A Landau-level droplet of ten spin-polarized fermions at L = 73 with second-level Coulomb repulsion: bounds from smaller clusters

Ten spin-polarized fermions in the plane are restricted to one Landau level, with orbitals of angular momentum 0, 1, 2, … and total angular momentum L = 73, which leaves 2,534 states. A pair of relative angular momentum m (odd) has the energy V_m = [(2m − 1)!!/(2m)!!] (8m − 3)(8m − 11)/[16(2m − 1)(2m − 3)], which is 1/r in the n = 1 level, scaled. Bound the least interaction energy E.

Bounds are rounded outwards (lower ones down, upper ones up), the certificate's constant down, and the first term of each S(x) up. Gaps come from the printed numbers.

The energy is Σ V_m n_m, where n_m ≥ 0 is the mean number of pairs with that m, so conditions on the n_m bound it from below. The m of the 45 pairs sum to 10/2 times the part of L that isn't in the centre of mass, so Σ m n_m ≤ 10·73/2 = 365, a mean m ≤ 73/9. The optimum, on the convex hull of V_m, is n₇ = 20 and n₉ = 25, with V₇ ≈ 0.2184 and V₉ ≈ 0.1913, so E ≥ 20·0.2184 + 25·0.1913 → 9.15.

The guiding-centre structure factor at wave number √x is a mean square. Averaged over directions, that says S(x) = 5 exp(x/2) + Σ n_m L_m(x) ≥ 0, with Laguerre's L_m. With the first term rounded up, that optimum has S(0.4) ≈ 6.11 + 20·(−0.4578) + 25·(−0.4919) ≈ −15.3. Imposing it at 19 points up to x = 5 gives 11.31, at n₁ ≈ 5.62, n₃ ≈ 2.80, n₅ ≈ 19.51, n₉ ≈ 1.80, n₁₁ ≈ 3.74 and n₁₇ ≈ 11.54 (rounded afterwards). The rounded certificate is V_m ≥ 0.4068 − 0.0161 m + 0.0774 L_m(0.4) + 0.081 L_m(0.5) + 0.00137 L_m(4) + 0.00121 L_m(5) for m = 1, 3, …, 73, so E ≥ 45·0.4068 − 0.0161·365 − 0.0774·6.11 − 0.081·6.43 − 0.00137·36.95 − 0.00121·60.92 ≥ 11.31.

Clusters give another bound. Let e_k(M) be the least energy of k particles with angular momentum M. Any k of the ten have the same energy per pair as the whole, and a mean internal M ≤ 73(k − 1)/9, so the lower convex hull of e_k over all M ≤ 73 bounds that energy. Only M near the mean are listed, but the hull also takes in the others, bounded by diagonalization or by the hull for k − 1.
k = 3, mean M ≤ 146/9: for M = 12 to 21, e₃ ≥ 0.7437, 0.7437, 0.7316, 0.6518, 0.6518, 0.6419, 0.5885, 0.5885, 0.5809, 0.5409. The hull rests on M = 15 and 18, so E ≥ (45/3)·[(16/27)·0.6518 + (11/27)·0.5885] ≥ 9.39.
k = 4, mean M ≤ 73/3: for M = 20 to 29, e₄ ≥ 1.5417, 1.5102, 1.4134, 1.4134, 1.388, 1.3693, 1.2803, 1.2803, 1.2626, 1.2495. The hull rests on M = 22 and 26, so E ≥ (45/6)·[(5/12)·1.4134 + (7/12)·1.2803] ≥ 10.01.

From above, the best single configuration, in the orbitals 1, 4, 5, 6, 7, 8, 9, 10, 11, 12, has n₁, n₃, …, n₁₅ ≈ 8.28, 5.87, 5.30, 4.95, 4.68, 4.00, 3.74, 3.24 and, from all its unrounded n_m, E ≤ 11.75. Diagonalization gives 7.74, 5.60, 5.92, 5.41, 5.00, 4.08, 3.30, 2.82 and E ≤ 11.62.
bound | largest matrix | E ≥ | gap/11.62 | time
pairs | 1 | 9.15 | 21% | –
pairs and S(x) | 1 | 11.31 | 2.7% | 60 ms
k = 3 | 37 | 9.39 | 19% | 20 ms
k = 4 | 249 | 10.01 | 14% | 80 ms

For L = 70 to 75, the best of these methods, rerun at each L, put E in [11.56, 11.84], [11.48, 11.77], [11.39, 11.69], [11.31, 11.62], [11.24, 11.58], [11.16, 11.48].